The hyperfine ground state of a donor with 47 nuclei

A spin 1/2, S₁, has H = Σ A S₁·I (model values, MHz) with 1 × ²⁰⁹Bi (I = 9/2, A = 60), 2 × ²⁹Si (I = 1/2, A = 50), 4 × ²⁹Si (I = 1/2, A = 40), 4 × ²⁹Si (I = 1/2, A = 15), 12 × ²⁹Si (I = 1/2, A = 10) and 24 × ²⁹Si (I = 1/2, A = 2). Bound the lowest energy E₀.

Bounds are rounded outwards (lower ones down, upper ones up), term by term in the sums for δ. Errors come from the printed bounds.

E₀ is at least the sum of the minima of H's parts, and for spins a ≤ b a dot product lies between −a(b+1) and ab. Nucleus by nucleus, E₀ ≥ −60×(1/2)×(9/2 + 1) − 2×50×(1/2)×(1/2 + 1) − 4×40×(1/2)×(1/2 + 1) − 4×15×(1/2)×(1/2 + 1) − 12×10×(1/2)×(1/2 + 1) − 24×2×(1/2)×(1/2 + 1) = −531.

Call the groups' total spins S₂ to S₇. A star of bonds has no sign problem, so by Perron–Frobenius the ground state has each at its largest size, K = 9/2 for S₂, 2×1/2 = 1 for S₃, 4×1/2 = 2 for S₄, 4×1/2 = 2 for S₅, 12×1/2 = 6 for S₆ and 24×1/2 = 12 for S₇. Lieb–Mattis gives its total spin, S = |9/2 + 1 + 2 + 2 + 6 + 12 − 1/2| = 27. The collinear state gives E₀ ≤ −(1/2)×(60×9/2 + 50×1 + 40×2 + 15×2 + 10×6 + 2×12) = −257, and group by group E₀ ≥ −60×(1/2)×(9/2 + 1) − 50×(1/2)×(1 + 1) − 40×(1/2)×(2 + 1) − 15×(1/2)×(2 + 1) − 10×(1/2)×(6 + 1) − 2×(1/2)×(12 + 1) = −345.5.

Slice the couplings into nested layers, each with one coupling to a sum of spins S(…):
  10 S₁·S₂ ≥ −10×(1/2)×(9/2 + 1) = −27.5
  10 S₁·S(2,3) ≥ −10×(1/2)×(11/2 + 1) = −32.5
  25 S₁·S(2,3,4) ≥ −25×(1/2)×(15/2 + 1) = −106.25
  5 S₁·S(2,3,4,5) ≥ −5×(1/2)×(19/2 + 1) = −26.25
  8 S₁·S(2…6) ≥ −8×(1/2)×(31/2 + 1) = −66
  2 S₁·S(2…7) ≥ −2×(1/2)×(55/2 + 1) = −28.5
So E₀ ≥ −287.

For spin 1/2 and A > 0 the ground state has every group up and the central spin down, mixed with single flip-flops. Its energy is −ΣAK/2 − δ, where the secular equation reads δ = Σ A²K/(2ΣAK + 2δ − A). Here 2ΣAK = 1028 and A²K = 60²×9/2 = 16200, 50²×1 = 2500, 40²×2 = 3200, 15²×2 = 450, 10²×6 = 600, 2²×12 = 48. The right side falls with δ, so upper and lower bounds alternate, starting from half the largest A:
  δ ≤ 30 gives δ ≥ 16200/1028 + 2500/1038 + 3200/1048 + 450/1073 + 600/1078 + 48/1086 ≥ 15.75 + 2.4 + 3.05 + 0.41 + 0.55 + 0.04 = 22.2
  δ ≥ 22.2 gives δ ≤ 16200/1012.4 + 2500/1022.4 + 3200/1032.4 + 450/1057.4 + 600/1062.4 + 48/1070.4 ≤ 16.01 + 2.45 + 3.1 + 0.43 + 0.57 + 0.05 = 22.61
  δ ≤ 22.61 gives δ ≥ 16200/1013.22 + 2500/1023.22 + 3200/1033.22 + 450/1058.22 + 600/1063.22 + 48/1071.22 ≥ 15.988 + 2.443 + 3.097 + 0.425 + 0.564 + 0.044 = 22.561
  δ ≥ 22.561 gives δ ≤ 16200/1013.122 + 2500/1023.122 + 3200/1033.122 + 450/1058.122 + 600/1063.122 + 48/1071.122 ≤ 15.991 + 2.444 + 3.098 + 0.426 + 0.565 + 0.045 = 22.569
So E₀ ≥ −(1028/4 + 22.569) = −279.569, and E₀ ≤ −279.561.

From above, couple spins of sizes a and b to c (a ⊗ b → c), step by step. In a coupled state Sᵢ acts as gᵢS(X) (projection theorem), with g = 1 at first. Joining X to Y adds the energy G times the product S(X)·S(Y), where G = Σ A gᵢgⱼ over the bonds between them:
  Align S(2,3,4) to 15/2: g = 2/15 for spin 1, 4/15 for spin 2 and 3/5 for spin 9/2.
  Align S(5,6,7) to 20: g = 1/10 for spin 2, 3/10 for spin 6 and 3/5 for spin 12.
  S₁ with S(2,3,4), 1/2 ⊗ 15/2 → 7: product (56 − 0.75 − 63.75)/2 = −4.25, G = 60×(3/5) + 50×(2/15) + 40×(4/15) = 160/3, energy −680/3; g scales by (0.75 − 4.25)/56 = −1/16 and 17/16.
  S(1,2,3,4) with S(5,6,7), 7 ⊗ 20 → 27: product (756 − 56 − 420)/2 = 140, G = 15×(−1/16)×(1/10) + 10×(−1/16)×(3/10) + 2×(−1/16)×(3/5) = −57/160, energy −49.875.
So E₀ ≤ −680/3 − 49.875 = −6637/24, with S = 27.

Diagonalizing 7 states certifies −279.5654 ≤ E₀ ≤ −279.5653 MHz. Measured from the upper end, and relative to the 22.5653 that it gains below the collinear state, the errors are 1114% for nuclei, 292% for groups, 33% for layers, 0.016% for δ's lower bound on E₀ and 13% for the coupled state. At total Sᶻ = 27, ⟨Sᶻ⟩ ≈ −0.458 for S₁, 4.470 for S₂, 0.995 for S₃, 1.994 for S₄, 1.999 for S₅, 5.999 for S₆ and 12.000 for S₇, which add up to it apart from rounding.